Raising a lower bound for paired electrons, a few operators at a time: 10 electrons in 9 orbitals of diazirine with its C–H5 bond stretched to 2.30 Å

Diazirine (CH₂N₂, SMILES C1N=N1, with its heavy atoms numbered from the left), with its C–H5 bond stretched from 1.08 to 2.30 Å. Bond lengths in Å: C–N2, C–N3 1.44; C–H4 1.08. We keep 10 electrons in 9 localized RHF/6-31G orbitals, and freeze the other 12. Filled in the mean field: 1 = σ(C–N2), 2 = σ(C–N3), 3 = σ(C–H4), 4 = σ(C–H5), 5 = sp(N2). Empty: 6 = σ*(C–N2), 7 = σ*(C–N3), 8 = σ*(C–H4), 9 = σ*(C–H5).

We keep only the states in which every orbital is empty or holds a pair (seniority zero), so that each orbital is a pseudospin. Let b_p remove the pair from orbital p, and n_p = b_p†b_p. Operators on different orbitals commute, b_p b_p = 0 and b_p b_p† = 1 − n_p. Then H = Σ ε_p n_p + Σ_(p<q) [V_pq n_p n_q + K_pq (b_p†b_q + b_q†b_p)], where ε is the energy of a pair, V the repulsion of two pairs and K the exchange integral. It is defined by these rounded values, in millihartree, and any others are zero.
ε1 = −8774, ε2 = −8024, ε3 = −7681, ε4 = −5777, ε5 = −7166, ε6 = −7265, ε7 = −6572, ε8 = −5690, ε9 = −5837
V12 = 1679, V13 = 1562, V14 = 1212, V15 = 1949, V16 = 2182, V17 = 1733, V18 = 1516, V19 = 1348, V23 = 1562, V24 = 1212, V25 = 1199, V26 = 1733, V27 = 2182, V28 = 1516, V29 = 1348, V34 = 1269, V35 = 967, V36 = 1657, V37 = 1657, V38 = 2260, V39 = 1357, V45 = 822, V46 = 1256, V47 = 1256, V48 = 1221, V49 = 1433, V56 = 1900, V57 = 1207, V58 = 954, V59 = 926, V67 = 1800, V68 = 1608, V69 = 1400, V78 = 1608, V79 = 1400, V89 = 1308
K12 = 16, K13 = 19, K14 = 12, K15 = 37, K16 = 173, K17 = 17, K18 = 15, K19 = 13, K23 = 19, K24 = 12, K25 = 4, K26 = 17, K27 = 173, K28 = 15, K29 = 13, K34 = 23, K35 = 1, K36 = 32, K37 = 32, K38 = 151, K39 = 24, K46 = 15, K47 = 15, K48 = 19, K49 = 170, K56 = 48, K57 = 3, K58 = 1, K59 = 5, K67 = 19, K68 = 22, K69 = 20, K78 = 22, K79 = 20, K89 = 19

E₀ is the lowest energy of this H for 5 pairs. Leaving out states can only raise the energy, so a lower bound for this H is not one for the whole active space. ⟨H⟩ is linear in the moments, the expectation values of normal-ordered products. As H is real, we can take the state to be real, so that a product and its adjoint have the same moment. Minimizing ⟨H⟩ over all values of the moments that meet a chosen set of necessary conditions is a semidefinite program, and gives a lower bound (the moment or sum-of-squares hierarchy, or bootstrap).

The conditions that we impose are:
- Products of occupations have the moments of some probability distribution over determinants with 5 pairs. Any other moment has the box bounds ±0.5.
- The square O†O has ⟨O†O⟩ ≥ 0 for every real combination O of the operators in a chosen basis, so that their moment matrix ⟨A†B⟩ is positive semidefinite. The basis can hold products of b, b† and n on up to two orbitals. The matrix has a block for each change in the number of pairs: b (with nb), b† (with nb†), b†b (with 1, n and nn), bb and b†b†. A moment enters the program when it first appears in H or in a condition, so a larger basis can bring new unknowns. So we test a candidate on the known part of its matrix, leaving out the operators whose products with it are new moments.

This H is small enough to diagonalize, so we do that first. To make a trial state, we take the main kets of the exact lowest state, and optimize and round their amplitudes. This trial state, which we don't normalize, gives an upper bound. Its kets list the orbitals that hold a pair.
ψ = 200|1 2 3 4 5⟩ − 73|1 2 3 5 9⟩ − 21|2 3 4 5 6⟩ − 21|1 3 4 5 7⟩ − 16|1 2 4 5 8⟩ + 7|2 3 5 6 9⟩ + 7|1 3 5 7 9⟩ + 6|1 2 5 8 9⟩ − 5|1 2 3 4 6⟩ − 2|1 2 4 5 6⟩ − 2|1 2 4 5 7⟩ + 2|3 4 5 6 7⟩ + 2|2 4 5 6 8⟩ + 2|1 4 5 7 8⟩ − 2|1 2 4 5 9⟩ + 2|1 2 3 6 9⟩ − |1 3 4 5 6⟩ − |2 3 4 5 7⟩ − |1 2 3 5 8⟩
Its energy is U ≈ −24100.871, and its correlation energy, counted from its first ket, is 112. The orbitals hold 1.98, 1.98, 1.99, 1.77, 2.00, 0.02, 0.02, 0.01 and 0.23 electrons. By the gap we mean U minus the lower bound, and by a gain or loss a rise or fall of the lower bound. We also use E₀ to judge our progress and decide when to stop.

We start with an empty basis. The bound is then −25205.

At each step we look for single operators or small groups that would rule out the current minimizer, and shortlist them, mainly by cheap estimates that use ψ. We try each candidate by solving again, and keep the one that raises the bound most per operator. Those that we show or work through are picked afterwards: the winner, and a sample that favours large gains and violations. Choices are made before rounding, and ties or very near ties are broken arbitrarily. Gains, losses and computed bounds follow from the rounded gaps, so a very small gain or loss shows as zero. Moments, matrix entries, weights and other diagnostics are each rounded from unrounded values, so they can disagree in the last digits, or show as zero when small. Numbers are computed in floating point unless they are called proved. Proved bounds are rounded outwards, and the windows between them come from the printed numbers, as do percentages. By the minimizer we mean the optimal moments, taken near their analytic centre if they aren't unique.

The dual solution is a certificate: it writes ⟨H⟩ as the bound plus nonnegative terms, such as weighted squares. A term's slack is its value in ψ, so the slacks add up to the gap and show where the bound, or ψ, falls short. In a tight certificate, an operator's square can therefore have a large weight only if the operator nearly annihilates ψ. A certificate's split into squares isn't unique, so squares that we quote in different places can come from different splits.

Step 1. The gap is 1104. We try 13 candidates, and show 11.
Terms with most slack, taking at most one from each block: 346(0.5 + ⟨b1†b6⟩) has 138; 346(0.5 + ⟨b2†b7⟩) has 138; 302(0.5 + ⟨b3†b8⟩) has 127.
(a) The minimizer has ⟨b6†b7⟩ = −0.5 (0.00 in ψ; coefficient 38 in ⟨H⟩, counting every term with this moment), ⟨b6†b8⟩ = −0.5 (0.00 in ψ; coefficient 44 in ⟨H⟩), ⟨b7†b8⟩ = −0.5 (0.00 in ψ; coefficient 44 in ⟨H⟩), ⟨n6⟩ = 0, ⟨n7⟩ = 0 and ⟨n8⟩ = 0. For O = b6 + b7 + b8,
⟨O†O⟩ = ⟨n6⟩ + ⟨n7⟩ + ⟨n8⟩ + 2⟨b6†b7⟩ + 2⟨b6†b8⟩ + 2⟨b7†b8⟩ = 0.00 + 0.00 + 0.00 − 1.00 − 1.00 − 1.00 = −3.00, against 0.03 in ψ.
Adding b6, b7 and b8 would constrain ⟨b6†b8⟩, ⟨b7†b8⟩ and ⟨b6†b7⟩, whose box-bound terms have slack 22 + 22 + 19 = 63. They gain 63.
(b) The minimizer has ⟨b1†b6⟩ = −0.5 (−0.10 in ψ; coefficient 346 in ⟨H⟩), ⟨n1⟩ = 1 and ⟨n1n6⟩ = 0. For O = b1†b6 + 0.4 n1,
⟨O†O⟩ = [⟨n6⟩ − ⟨n1n6⟩] + 0.16⟨n1⟩ + 0.8⟨b1†b6⟩ = 0.00 + 0.16 − 0.40 = −0.24, against 0.087 in ψ.
Adding n1 and b1†b6 would constrain ⟨b1†b6⟩, whose box-bound term has slack 138. They gain 155.
Gains from other candidates: n2 and b2†b7 → 155; b2 and b7 → 152; b6, b8 and b9 → 61; b1†, b2† and b4† → 40; b1† and n1b6† → 154; b6† and n6b1† → 155; b7† and n7b2† → 155; n1b6† and n6b1† → 155; n2b7† and n7b2† → 155.
We keep n1 and b1†b6. To see why b1†b6 and n1 go together, note that b1†b6|2 3 4 5 6⟩ = n1|1 2 3 4 5⟩. These kets have amplitudes −21 and 200 in ψ, so they cancel in b1†b6 + 0.1 n1. Its square averages to 0.00006 in ψ, against 0.011 for b1†b6 alone. The new certificate has n1 in the square of b1†b6 + 0.1 n1, with weight 1671, and its cross terms with n1 supply all of the coefficient 346 of ⟨b1†b6⟩ in ⟨H⟩.

Step 2. The gap is 949. We try 13 candidates, and show 12.
(a) The minimizer has ⟨b1†b7⟩ = −0.5 (0.00 in ψ; coefficient 34 in ⟨H⟩), ⟨n1⟩ = 0.99, ⟨n7⟩ = 0 and ⟨n1n7⟩ = 0. For O = b1†b7 + 0.4 n1,
⟨O†O⟩ = [⟨n7⟩ − ⟨n1n7⟩] + 0.16⟨n1⟩ + 0.8⟨b1†b7⟩ = 0.00 + 0.16 − 0.40 = −0.24, against 0.15 in ψ.
Adding b1†b7 would bring in the new moment ⟨n1b6†b7⟩, and constrain ⟨b6†b7⟩ and ⟨b1†b7⟩, whose box-bound terms have slack 19 + 17 = 36. It gains 17.
(b) The minimizer has ⟨b2†b7⟩ = −0.5 (−0.10 in ψ; coefficient 346 in ⟨H⟩) and ⟨n2⟩ = 1. For O = b7 + 0.4 b2,
⟨O†O⟩ = ⟨n7⟩ + 0.16⟨n2⟩ + 0.8⟨b2†b7⟩ = 0.00 + 0.16 − 0.40 = −0.24, against 0.087 in ψ.
Adding b2 and b7 would constrain ⟨b2†b7⟩, whose box-bound term has slack 138. They gain 153.
(c) The minimizer has ⟨b1†b8⟩ = −0.5 (0.00 in ψ; coefficient 30 in ⟨H⟩), ⟨n8⟩ = 0 and ⟨n1n8⟩ = 0. For O = b1†b8 + 0.4 n1,
⟨O†O⟩ = [⟨n8⟩ − ⟨n1n8⟩] + 0.16⟨n1⟩ + 0.8⟨b1†b8⟩ = 0.00 + 0.16 − 0.40 = −0.24, against 0.16 in ψ.
Adding b1†b8 would bring in the new moment ⟨n1b6†b8⟩, and constrain ⟨b6†b8⟩ and ⟨b1†b8⟩, whose box-bound terms have slack 22 + 15 = 37. It gains 15.
Gains from other candidates: b1†b2 → 13; b1†b3 → 16; b1†b5 → 30; b1†b9 → 13; n2 and b2†b7 → 155; b6, b7 and b8 → 63; b2† and n2b7† → 154; b7† and n7b2† → 155; n2b7† and n7b2† → 155.
We keep n2 and b2†b7. Note that b2†b7|1 3 4 5 7⟩ = n2|1 2 3 4 5⟩. These kets have amplitudes −21 and 200 in ψ, so they cancel in b2†b7 + 0.1 n2. Its square averages to 0.00006 in ψ, against 0.011 for b2†b7 alone. The new certificate has n2 in the square of b2†b7 + 0.1 n2, with weight 1671, and its cross terms with n2 supply all of the coefficient 346 of ⟨b2†b7⟩ in ⟨H⟩.

Step 3. The gap is 794. We try 20 candidates, and show 9.
Terms with most slack: 302(0.5 + ⟨b3†b8⟩) has 127; 340(0.5 + ⟨b4†b9⟩) has 61.
(a) The minimizer has ⟨b1†b2⟩ = −0.5 (0.00 in ψ; coefficient 32 in ⟨H⟩), ⟨n1⟩ = 0.99, ⟨n2⟩ = 0.99 and ⟨n1n2⟩ = 0.98. For O = b1†b2 + 0.8 n1 − 0.5 n2,
⟨O†O⟩ = [⟨n2⟩ − ⟨n1n2⟩] + 0.64⟨n1⟩ + 0.25⟨n2⟩ + 1.6⟨b1†b2⟩ − 0.8⟨n1n2⟩ = 0.01 + 0.63 + 0.25 − 0.80 − 0.78 = −0.69, against 0.11 in ψ.
Adding b1†b2 would bring in the new moment ⟨n1b2†b6⟩, and constrain ⟨b2†b6⟩ and ⟨b1†b2⟩, whose box-bound terms have slack 17 + 16 = 33. It gains 16.
(b) The minimizer has ⟨b3†b8⟩ = −0.5 (−0.08 in ψ; coefficient 302 in ⟨H⟩), ⟨n3⟩ = 1, ⟨n8⟩ = 0 and ⟨n3n8⟩ = 0. For O = b3†b8 + 0.4 n3,
⟨O†O⟩ = [⟨n8⟩ − ⟨n3n8⟩] + 0.16⟨n3⟩ + 0.8⟨b3†b8⟩ = 0.00 + 0.16 − 0.40 = −0.24, against 0.10 in ψ.
Adding n3 and b3†b8 would bring in 6 new moments, and constrain ⟨b3†b8⟩, whose box-bound term has slack 127. They gain 139, though neither helps alone.
(c) The minimizer has ⟨b7†b8⟩ = −0.5 (0.00 in ψ; coefficient 44 in ⟨H⟩), ⟨b3†b7⟩ = −0.5 (−0.01 in ψ; coefficient 64 in ⟨H⟩) and ⟨n7⟩ = 0.01. For O = b7 + b8 + 0.6 b3,
⟨O†O⟩ = ⟨n7⟩ + ⟨n8⟩ + 0.36⟨n3⟩ + 2⟨b7†b8⟩ + 1.2⟨b3†b7⟩ + 1.2⟨b3†b8⟩ = 0.01 + 0.00 + 0.36 − 1.00 − 0.60 − 0.60 = −1.83, against 0.27 in ψ.
Adding b3, b7 and b8 would constrain ⟨b3†b8⟩, ⟨b3†b7⟩ and ⟨b7†b8⟩, whose box-bound terms have slack 127 + 31 + 22 = 180. They gain 186.
Gains from other candidates: b1†b5 → 30; b1†b7 → 14; b2†b1 → 16; b3, b6 and b8 → 186; b3 and b8 → 139; n3b8† and n8b3† → 139.
We keep n3 and b3†b8. Note that b3†b8|1 2 4 5 8⟩ = n3|1 2 3 4 5⟩. These kets have amplitudes −16 and 200 in ψ, so they cancel in b3†b8 + 0.08 n3. Its square averages to 0.000023 in ψ, against 0.0064 for b3†b8 alone. The new certificate has n3 in the square of b3†b8 + 0.08 n3, with weight 1847, and its cross terms with n3 supply all of the coefficient 302 of ⟨b3†b8⟩ in ⟨H⟩.

Step 4. The gap is 655. We try 29 candidates, and show 11.
(a) The minimizer has ⟨b4†b9⟩ = −0.5 (−0.32 in ψ; coefficient 340 in ⟨H⟩), ⟨n9⟩ = 0 (0.12 in ψ), ⟨n4⟩ = 1 and ⟨n4n9⟩ = 0. For O = b4†b9 + 0.4 n4,
⟨O†O⟩ = [⟨n9⟩ − ⟨n4n9⟩] + 0.16⟨n4⟩ + 0.8⟨b4†b9⟩ = 0.00 + 0.16 − 0.40 = −0.24, against 0.001 in ψ.
Adding n4 and b4†b9 would bring in 9 new moments, and constrain ⟨b4†b9⟩, whose box-bound term has slack 61. They gain 108, though neither helps alone.
(b) For O = b9 + 0.4 b4,
⟨O†O⟩ = ⟨n9⟩ + 0.16⟨n4⟩ + 0.8⟨b4†b9⟩ = 0.00 + 0.16 − 0.40 = −0.24, against 0.001 in ψ.
Adding b4 and b9 would constrain ⟨b4†b9⟩, whose box-bound term has slack 61. They gain 108.
Gains from other candidates: b1†b2 → 15; b1†b4 → 10; b1†b5 → 30; b2†b8 → 13; b3†b1 → 18; b3†b2 → 18; b3†, b4† and b9† → 152; b9† and n9b4† → 108; n4b9† and n9b4† → 108.
We keep n4 and b4†b9. Note that b4†b9|1 2 3 5 9⟩ = n4|1 2 3 4 5⟩. These kets have amplitudes −73 and 200 in ψ, so they cancel in b4†b9 + 0.36 n4. Its square averages to 0.0001 in ψ, against 0.12 for b4†b9 alone. The new certificate has n4 in the square of b4†b9 + 0.36 n4, with weight 466, and its cross terms with n4 supply all of the coefficient 340 of ⟨b4†b9⟩ in ⟨H⟩.

Step 5. The gap is 547. We try 31 candidates, and show 11.
(a) The minimizer has ⟨b1†b5⟩ = −0.5 (0.00 in ψ; coefficient 74 in ⟨H⟩), ⟨b5†b6⟩ = −0.5 (−0.02 in ψ; coefficient 96 in ⟨H⟩), ⟨n1⟩ = 0.99, ⟨n5⟩ = 1, ⟨n6⟩ = 0.01 and ⟨b1†b6⟩ = −0.10. For O = b5† + 0.9 b1† + 0.4 b6†,
⟨O†O⟩ = [1 − ⟨n5⟩] + 0.81[1 − ⟨n1⟩] + 0.16[1 − ⟨n6⟩] + 1.8⟨b1†b5⟩ + 0.8⟨b5†b6⟩ + 0.72⟨b1†b6⟩ = 0.00 + 0.01 + 0.16 − 0.90 − 0.40 − 0.07 = −1.20, against 0.08 in ψ.
Adding b1†, b5† and b6† would constrain ⟨b5†b6⟩ and ⟨b1†b5⟩, whose box-bound terms have slack 46 + 37 = 83. They gain 84.
(b) The minimizer has ⟨n1n5⟩ = 0.99. For O = b1†b5 + 0.4 n1,
⟨O†O⟩ = [⟨n5⟩ − ⟨n1n5⟩] + 0.16⟨n1⟩ + 0.8⟨b1†b5⟩ = 0.01 + 0.16 − 0.40 = −0.23, against 0.17 in ψ.
Adding b1†b5 would bring in 7 new moments, and constrain ⟨b5†b6⟩ and ⟨b1†b5⟩, whose box-bound terms have slack 46 + 37 = 83. It gains 30.
Gains from other candidates: b2†b6 → 14; b3†b1 → 18; b3†b2 → 18; b3†b4 → 21; b3†b6 → 26; b4†b1 → 10; b4†b6 → 13; b4†b8 → 17; b3, b6 and b7 → 69.
We keep b1†b5.

Step 6. The gap is 517. We try 32 candidates, and show 7.
Terms with most slack: 96(0.5 + ⟨n1b5†b6⟩) has 46; 64(0.5 + ⟨b3†b6⟩) has 31.
(a) The minimizer has ⟨n1b5†b6⟩ = −0.5 (−0.02 in ψ; coefficient 0 in ⟨H⟩), ⟨n1⟩ = 0.99, ⟨n6⟩ = 0.01 and ⟨n5n6⟩ = 0.01. For O = b5†b6 + 0.4 n1,
⟨O†O⟩ = [⟨n6⟩ − ⟨n5n6⟩] + 0.16⟨n1⟩ + 0.8⟨n1b5†b6⟩ = 0.00 + 0.16 − 0.40 = −0.24, against 0.14 in ψ.
Adding b5†b6 would bring in 7 new moments, and constrain ⟨n1b5†b6⟩, whose box-bound term has slack 46. It gains 48.
(b) The minimizer has ⟨b1†b3⟩ = −0.5 (0.00 in ψ; coefficient 38 in ⟨H⟩), ⟨n3⟩ = 0.99 and ⟨n1n3⟩ = 0.98. For O = b3†b1 + 0.8 n3 − 0.5 n1,
⟨O†O⟩ = [⟨n1⟩ − ⟨n1n3⟩] + 0.64⟨n3⟩ + 0.25⟨n1⟩ + 1.6⟨b1†b3⟩ − 0.8⟨n1n3⟩ = 0.01 + 0.63 + 0.25 − 0.80 − 0.78 = −0.69, against 0.10 in ψ.
Adding b3†b1 would bring in 5 new moments, and constrain ⟨b1†b3⟩ and ⟨b1†b8⟩, whose box-bound terms have slack 19 + 15 = 34. It gains 18.
Gains from other candidates: b2†b1 → 15; b2†b6 → 14; b5†b1 and b6†b1 → 53; b3, b6 and b7 → 68; b2†, b3† and b5† → 23.
We keep b5†b6.

Step 7. The gap is 469. We try 32 candidates, and show 8.
(a) The minimizer has ⟨b3†b6⟩ = −0.5 (−0.01 in ψ; coefficient 64 in ⟨H⟩), ⟨n3⟩ = 0.99, ⟨n6⟩ = 0.01 and ⟨n3n6⟩ = 0.01. For O = b3†b6 + 0.4 n3,
⟨O†O⟩ = [⟨n6⟩ − ⟨n3n6⟩] + 0.16⟨n3⟩ + 0.8⟨b3†b6⟩ = 0.00 + 0.16 − 0.40 = −0.24, against 0.15 in ψ.
Adding b3†b6 would bring in 9 new moments, and constrain ⟨b3†b6⟩ and ⟨b6†b8⟩, whose box-bound terms have slack 31 + 22 = 53. It gains 26.
(b) The minimizer has ⟨b2†b3⟩ = −0.5 (0.00 in ψ; coefficient 38 in ⟨H⟩), ⟨n2⟩ = 0.99 and ⟨n2n3⟩ = 0.99. For O = b3†b2 + 0.8 n3 − 0.5 n2,
⟨O†O⟩ = [⟨n2⟩ − ⟨n2n3⟩] + 0.64⟨n3⟩ + 0.25⟨n2⟩ + 1.6⟨b2†b3⟩ − 0.8⟨n2n3⟩ = 0.00 + 0.63 + 0.25 − 0.80 − 0.79 = −0.71, against 0.10 in ψ.
Adding b3†b2 would bring in 7 new moments, and constrain ⟨b2†b3⟩ and ⟨b2†b8⟩, whose box-bound terms have slack 19 + 15 = 34. It gains 18.
(c) The minimizer has ⟨b6†b7⟩ = −0.5 (0.00 in ψ; coefficient 38 in ⟨H⟩), ⟨b3†b7⟩ = −0.5 (−0.01 in ψ; coefficient 64 in ⟨H⟩) and ⟨n7⟩ = 0.01. For O = b6 + b7 + 0.6 b3,
⟨O†O⟩ = ⟨n6⟩ + ⟨n7⟩ + 0.36⟨n3⟩ + 2⟨b6†b7⟩ + 1.2⟨b3†b6⟩ + 1.2⟨b3†b7⟩ = 0.01 + 0.01 + 0.36 − 1.00 − 0.60 − 0.60 = −1.82, against 0.36 in ψ.
Adding b3, b6 and b7 would constrain ⟨b3†b6⟩, ⟨b3†b7⟩ and ⟨b6†b7⟩, whose box-bound terms have slack 31 + 31 + 19 = 81. They gain 68.
Gains from other candidates: b2†b9 → 11; b3†b7 → 26; b4†b7 → 13; b2†, b3† and b5† → 23; n7b8† and n8b7† → 21.
We keep b3†b6. The new certificate has b3†b6 in the square of b3†b6 + 0.1 n3 + 0.07 b3†b8, with weight 310, and its cross terms with b3†b6 supply all of the coefficient 64 of ⟨b3†b6⟩ in ⟨H⟩.

Step 8. The gap is 443. We try 32 candidates, and show 10.
(a) The minimizer has ⟨b2†b6⟩ = −0.5 (0.00 in ψ; coefficient 34 in ⟨H⟩), ⟨n2⟩ = 0.99, ⟨n6⟩ = 0.01 and ⟨n2n6⟩ = 0.01. For O = b2†b6 + 0.4 n2,
⟨O†O⟩ = [⟨n6⟩ − ⟨n2n6⟩] + 0.16⟨n2⟩ + 0.8⟨b2†b6⟩ = 0.00 + 0.16 − 0.40 = −0.24, against 0.15 in ψ.
Adding b2†b6 would bring in 10 new moments, and constrain ⟨b6†b7⟩ and ⟨b2†b6⟩, whose box-bound terms have slack 19 + 17 = 36. It gains 14.
(b) The minimizer has ⟨b3†b7⟩ = −0.5 (−0.01 in ψ; coefficient 64 in ⟨H⟩), ⟨n3⟩ = 0.99, ⟨n7⟩ = 0.01 and ⟨n3n7⟩ = 0.01. For O = b3†b7 + 0.4 n3,
⟨O†O⟩ = [⟨n7⟩ − ⟨n3n7⟩] + 0.16⟨n3⟩ + 0.8⟨b3†b7⟩ = 0.00 + 0.16 − 0.40 = −0.24, against 0.15 in ψ.
Adding b3†b7 would bring in 10 new moments, and constrain ⟨b3†b7⟩, ⟨b7†b8⟩ and ⟨b6†b7⟩, whose box-bound terms have slack 31 + 22 + 19 = 72. It gains 27.
(c) The minimizer has ⟨b7†b8⟩ = −0.5 (0.00 in ψ; coefficient 44 in ⟨H⟩), ⟨b8†b9⟩ = −0.5 (0.00 in ψ; coefficient 38 in ⟨H⟩), ⟨b7†b9⟩ = −0.5 (0.00 in ψ; coefficient 40 in ⟨H⟩), ⟨n8⟩ = 0.01 and ⟨n9⟩ = 0.12. For O = b7 + b8 + 0.9 b9,
⟨O†O⟩ = ⟨n7⟩ + ⟨n8⟩ + 0.81⟨n9⟩ + 2⟨b7†b8⟩ + 1.8⟨b7†b9⟩ + 1.8⟨b8†b9⟩ = 0.01 + 0.01 + 0.10 − 1.00 − 0.90 − 0.90 = −2.68, against 0.12 in ψ.
Adding b7, b8 and b9 would constrain ⟨b7†b8⟩, ⟨b7†b9⟩ and ⟨b8†b9⟩, whose box-bound terms have slack 22 + 20 + 19 = 61. They gain 59.
Gains from other candidates: b1†b3 → 22; b3†b1 → 19; b3†b2 → 19; b3†b4 → 22; b6†b8 → 22; b1†, b2† and b3† → 54; b3b6 and b3b8 → 22.
We keep b3†b7.

Step 9. The gap is 416. We try 31 candidates, and show 12.
(a) The minimizer has ⟨n3b6†b8⟩ = −0.5 (0.00 in ψ; coefficient 0 in ⟨H⟩), ⟨n3⟩ = 0.99, ⟨n8⟩ = 0.01 and ⟨n6n8⟩ = 0.01. For O = b6†b8 + 0.4 n3,
⟨O†O⟩ = [⟨n8⟩ − ⟨n6n8⟩] + 0.16⟨n3⟩ + 0.8⟨n3b6†b8⟩ = 0.00 + 0.16 − 0.40 = −0.24, against 0.17 in ψ.
Adding b6†b8 would bring in 8 new moments, and constrain ⟨n3b6†b8⟩, whose box-bound term has slack 22. It gains 22.
(b) The minimizer has ⟨b4†b8⟩ = −0.5 (0.00 in ψ; coefficient 38 in ⟨H⟩), ⟨n4⟩ = 0.88 and ⟨n4n8⟩ = 0.01. For O = b4†b8 + 0.5 n4,
⟨O†O⟩ = [⟨n8⟩ − ⟨n4n8⟩] + 0.25⟨n4⟩ + ⟨b4†b8⟩ = 0.00 + 0.22 − 0.50 = −0.28, against 0.22 in ψ.
Adding b4†b8 would bring in 11 new moments, and constrain ⟨b8†b9⟩ and ⟨b4†b8⟩, whose box-bound terms have slack 19 + 19 = 38. It gains 17.
(c) The minimizer has ⟨n3b7†b8⟩ = −0.5 (0.00 in ψ; coefficient 0 in ⟨H⟩) and ⟨n7n8⟩ = 0.01. For O = b7†b8 + 0.4 n3,
⟨O†O⟩ = [⟨n8⟩ − ⟨n7n8⟩] + 0.16⟨n3⟩ + 0.8⟨n3b7†b8⟩ = 0.00 + 0.16 − 0.40 = −0.24, against 0.17 in ψ.
Adding b7†b8 would bring in 9 new moments, and constrain ⟨n3b7†b8⟩, whose box-bound term has slack 22. It gains 22.
Gains from other candidates: b1†b4 → 11; b2†b3 → 19; b3†b1 → 19; b4†b1 → 10; b4†b2 → 10; b8†b6 → 22; b8†b7 → 22; n3b6, n3b7 and n3b8 → 63; b3b6, b3b7 and b3b8 → 63.
We keep b6†b8.

Step 10. The gap is 394. We try 30 candidates, and show 13.
(a) The minimizer has ⟨b1†b3⟩ = −0.5 (0.00 in ψ; coefficient 38 in ⟨H⟩), ⟨n1⟩ = 0.99, ⟨n3⟩ = 0.99 and ⟨n1n3⟩ = 0.99. For O = b1†b3 + 0.8 n1 − 0.6 n3,
⟨O†O⟩ = [⟨n3⟩ − ⟨n1n3⟩] + 0.64⟨n1⟩ + 0.36⟨n3⟩ + 1.6⟨b1†b3⟩ − 0.96⟨n1n3⟩ = 0.00 + 0.63 + 0.36 − 0.80 − 0.95 = −0.76, against 0.059 in ψ.
Adding b1†b3 would bring in 5 new moments, and constrain ⟨b1†b3⟩ and ⟨b3†b5⟩, whose box-bound terms have slack 19 + 1 = 20. It gains 24.
(b) The minimizer has ⟨n3b7†b8⟩ = −0.5 (0.00 in ψ; coefficient 0 in ⟨H⟩), ⟨n3n7⟩ = 0 and ⟨n3n8⟩ = 0. For O = n3b7 + n3b8,
⟨O†O⟩ = ⟨n3n7⟩ + ⟨n3n8⟩ + 2⟨n3b7†b8⟩ = 0.00 + 0.00 − 1.00 = −1.00, against 0.01 in ψ.
Adding n3b7 and n3b8 would constrain ⟨n3b7†b8⟩, whose box-bound term has slack 22. They gain 22.
(c) The minimizer has ⟨b2†b3⟩ = −0.5 (0.00 in ψ; coefficient 38 in ⟨H⟩), ⟨n2⟩ = 0.99 and ⟨n2n3⟩ = 0.99. For O = b2†b3 + 0.8 n2 − 0.6 n3,
⟨O†O⟩ = [⟨n3⟩ − ⟨n2n3⟩] + 0.64⟨n2⟩ + 0.36⟨n3⟩ + 1.6⟨b2†b3⟩ − 0.96⟨n2n3⟩ = 0.00 + 0.63 + 0.36 − 0.80 − 0.95 = −0.76, against 0.059 in ψ.
Adding b2†b3 would bring in 7 new moments, and constrain ⟨b2†b3⟩, whose box-bound term has slack 19. It gains 19.
Gains from other candidates: b1†b7 → 13; b3†b1 → 19; b3†b4 → 22; b3†b9 → 20; b4†b6 → 13; b6†b7 → 19; b7†b8 → 22; b8†b7 → 22; b3b6, b3b7 and b3b8 → 41; b3b7 and b3b8 → 22.
We keep b1†b3.

In tables, O combines the new operators, and perhaps some already in the basis, so that its square has a negative average at the minimizer.

Step 11. The gap is 370. We try 31 candidates, and show 7.
Terms with most slack: 48(0.5 + ⟨b3†b9⟩) has 24; 46(0.5 + ⟨b3†b4⟩) has 23; 44(0.5 + ⟨n3b7†b8⟩) has 22.
The off-diagonal moments that lower the minimizer's energy most, relative to ψ, are ⟨b3†b9⟩ = −0.5 (−0.01 in ψ; coefficient 48 in ⟨H⟩), ⟨b3†b4⟩ = −0.5 (0.00 in ψ; coefficient 46 in ⟨H⟩), ⟨b7†b8⟩ = −0.49 (0.00 in ψ; coefficient 44 in ⟨H⟩) and ⟨b6†b9⟩ = −0.5 (0.00 in ψ; coefficient 40 in ⟨H⟩).
add | O | ⟨O†O⟩ | in ψ | gain
b2†b3 | b2†b3 + 0.8 n2 − 0.6 n3 | −0.76 | 0.059 | 19
b2†b6 | b2†b6 + 0.4 n2 | −0.24 | 0.15 | 15
b4†b3 | b4†b3 + 0.8 n4 − 0.6 n3 | −0.60 | 0.20 | 20
b7†b6 | b7†b6 + 0.4 n3 | −0.23 | 0.17 | 19
b7†b8 | b7†b8 + 0.4 n3 | −0.24 | 0.17 | 22
b8†b7 | b8†b7 + 0.4 n3 | −0.24 | 0.17 | 22
n3b6, n3b7, n3b8 | n3b7 + 0.7 n3b6 + 0.7 n3b8 | −1.4 | 0.02 | 41
We keep b7†b8. The new certificate has b7†b8 in the square of b7†b8 + 0.48 b2†b7 − 0.33 b3†b6 + 0.32 b3†b7 + …, with weight 273.

Step 12. The gap is 348. We try 32 candidates, and show 9.
add | O | ⟨O†O⟩ | in ψ | gain
b2†b1 | b2†b1 + 0.8 n2 − 0.5 n1 | −0.69 | 0.11 | 16
b2†b3 | b2†b3 + 0.8 n2 − 0.6 n3 | −0.76 | 0.059 | 23
b2†b6 | b2†b6 + 0.4 n2 | −0.24 | 0.15 | 15
b3†b2 | b3†b2 + 0.8 n3 − 0.5 n2 | −0.71 | 0.10 | 19
b3†b9 | b3†b9 + 0.4 n3 | −0.24 | 0.15 | 20
b5†b3 | b5†b3 + 0.8 n1 − 0.5 n3 | −0.70 | 0.10 | 5
b6, b7, b9 | b6 + b7 + 0.9 b9 | −2.7 | 0.12 | 56
n3b4†, n4b3† | n4b3† + 0.9 n3b4† | −0.80 | 0.11 | 22
b2†b7†, b3†b7† | b2†b7† + b3†b7† | −1.0 | 0.01 | 19
We keep b2†b3.

Step 13. The gap is 325. We try 32 candidates, and show 8.
add | O | ⟨O†O⟩ | in ψ | gain
b1†b2 | b1†b2 + 0.8 n1 − 0.5 n2 | −0.69 | 0.11 | 16
b1†b9 | b1†b9 + 0.4 n1 | −0.24 | 0.16 | 11
b2†b1 | b2†b1 + 0.8 n2 − 0.5 n1 | −0.69 | 0.11 | 16
b3†b4 | b3†b4 + 0.4 n3 | −0.24 | 0.17 | 22
b3†b9 | b3†b9 + 0.4 n3 | −0.23 | 0.15 | 20
b4†b8 | b4†b8 + 0.5 n4 | −0.27 | 0.22 | 17
b6, b7, b9 | b6 + b7 + 0.9 b9 | −2.7 | 0.12 | 56
b3b6, b3b7 | b3b6 + b3b7 | −1.0 | 0.02 | 19
We keep b3†b4.

Step 14. The gap is 303. We try 32 candidates, and show 6.
add | O | ⟨O†O⟩ | in ψ | gain
b1†b2 | b1†b2 + 0.8 n1 − 0.5 n2 | −0.69 | 0.11 | 15
b2†b1 | b2†b1 + 0.8 n2 − 0.5 n1 | −0.69 | 0.11 | 15
b3†b9 | b3†b9 + 0.4 n3 | −0.24 | 0.15 | 21
b7†b6 | b7†b6 + 0.4 n3 | −0.23 | 0.17 | 18
b7†b6, n3n7 | b7†b6 + n3n7 | −1.0 | 0.02 | 18
b4, b6, n3b7 | b6 + n3b7 + 0.6 b4 | −1.9 | 0.34 | 43
We keep b3†b9. The new certificate has b3†b9 in the square of b3†b9 + 0.11 b3†b4 + 0.1 n3 + 0.09 b3†b6 + …, with weight 231, and its cross terms with b3†b9 supply all of the coefficient 48 of ⟨b3†b9⟩ in ⟨H⟩.

Step 15. The gap is 281.9. We try 31 candidates, and show 7.
add | O | ⟨O†O⟩ | in ψ | gain
b1†b2 | b1†b2 + 0.8 n1 − 0.5 n2 | −0.69 | 0.11 | 15.6
b1†b7 | b1†b7 + 0.4 n1 | −0.24 | 0.15 | 14.1
b2†b1 | b2†b1 + 0.8 n2 − 0.5 n1 | −0.69 | 0.11 | 15.7
b8†b4 | n3 − 0.9 n4 + 0.5 b8†b4 | −0.16 | 0.34 | 11.1
b9, n3b6, n3b7 | n3b6 + n3b7 + 0.9 b9 | −2.7 | 0.12 | 56.4
n3b6, n3b7, n3b9 | n3b6 + n3b7 + 0.9 n3b9 | −2.7 | 0.12 | 56.5
b3b6, b3b7, b3b9 | b3b6 + b3b7 + 0.9 b3b9 | −2.7 | 0.12 | 56.5
We keep n3b6, n3b7 and n3b9. The new certificate has n3b9 in the square of n3b6 + n3b7 + 0.66 n3b9, with weight 30.

Steps 16 to 27, showing only what we keep:
step | gap | add | O | ⟨O†O⟩ | in ψ | gain
16 | 225.4 | n3b4, n3b8 | n3b8 + 0.8 n3b9 + 0.5 n3b4 | −1.3 | 0.04 | 70.1
17 | 155.3 | b2†b1 | b2†b1 + 0.8 n2 − 0.5 n1 | −0.69 | 0.11 | 15.8
18 | 139.5 | b1†b8 | b1†b8 + 0.4 n1 | −0.24 | 0.16 | 14.6
19 | 124.9 | b2†b6 | b2†b6 + 0.4 n2 | −0.24 | 0.15 | 14.9
20 | 110.0 | b7†b1 | n2 − 0.9 n1 + 0.5 b7†b1 | −0.24 | 0.27 | 15.1
21 | 94.9 | b2†b8 | b2†b8 + 0.4 n2 | −0.24 | 0.16 | 14.2
22 | 80.7 | b2†b4 | b2†b4 + 0.4 n2 | −0.23 | 0.17 | 11.1
23 | 69.6 | b1†b4 | b1†b4 + 0.7 n1 − 0.5 n4 | −0.59 | 0.10 | 11.0
24 | 58.6 | b2†b9 | b2†b9 + 0.4 n2 | −0.24 | 0.16 | 11.1
25 | 47.5 | b1†b9 | b1†b9 + 0.4 n1 | −0.24 | 0.16 | 10.8
26 | 36.7 | b5†b9 | b5†b9 + 0.4 n1 | −0.24 | 0.16 | 6.8
27 | 29.91 | n9 | b1†b4 + b2†b4 − 0.9 n9 + 0.6 n3 − 0.6 n4 | −0.14 | 0.034 | 5.97

With 34 operators added, the bound is −24124.81 and the gap is 23.94. We stop here to keep the program small.

A cheaper search takes the candidate with the highest score per operator at each step, without trying the others. Let −v be the lowest eigenvalue that the candidate's block would have at the minimizer, and s the average in ψ of that eigenvector's square. From the same start, each score picks up to 13 operators, and stops sooner if it finds no candidate that fits. These are its picks, and the gap after each:
By the violation v: b6, b7 and b8 → 1041; b9 → 982; b1 → 785; b4 → 622; b3 → 381; b2 → 152.0; b5 → 90.6; b3†, b4† and b5† → 77.9; b1† → 41.7.
By the relative violation v/(v + s): b3† and b5† → 1103; b2† → 1080; b1† → 1008; b4† → 961; n4b9† → 853; n5b9† → 848; n3b9† → 824; b9† → 798; b6† → 527; n6b1† → 527; b7† → 293.1; n7b2† → 292.9.
By their product v²/(v + s): b6, b7 and b8 → 1041; b9 → 982; b4 → 825; b1, b2 and b3 → 152.0; b5 → 90.6; b1†, b2† and b5† → 52.0; b3† → 33.3.
The search above left 394 after 13 operators.

The sum-of-squares certificate for the conditions that we chose, rounded to rational numbers and verified in exact arithmetic, proves E₀ ≥ −24124.81. These are some of its main squares:
weight | operator | slack
1143 | b1†b6 + 0.39 b3†b8 − 0.26 b2†b1 + 0.14 n1 + … | 0.6
804 | b2†b7 + 0.54 b3†b8 + 0.22 n2 + 0.08 b1†b8 + … | 0.8
682 | b3†b7 − 0.57 b7†b8 + 0.41 b2†b3 − 0.39 b6†b8 + … | 1.0
629 | b3†b6 + 0.44 b7†b8 − 0.34 b6†b8 − 0.33 b2†b3 + … | 0.8
247 | n3b9 + 0.36 n3b4 + 0.08 n3b6 + 0.08 n3b7 + … | 0.05
183 | n3b8 + 0.27 n3b6 + 0.14 n3b7 + 0.07 n3b4 | 0.8
Note that n3b9|1 2 3 5 9⟩ = n3b4|1 2 3 4 5⟩. These kets have amplitudes −73 and 200 in ψ, so they cancel in n3b9 + 0.36 n3b4. Its square averages to 0.0001 in ψ, against 0.12 for n3b9 alone.

With the trial state, we have proved −24124.81 ≤ E₀ ≤ −24100.87, a window of 23.94, or 21% of ψ's correlation energy. Our earlier diagonalization gave E₀ ≈ −24101.46, so the lower bound is off by 23.35 and the upper by 0.59.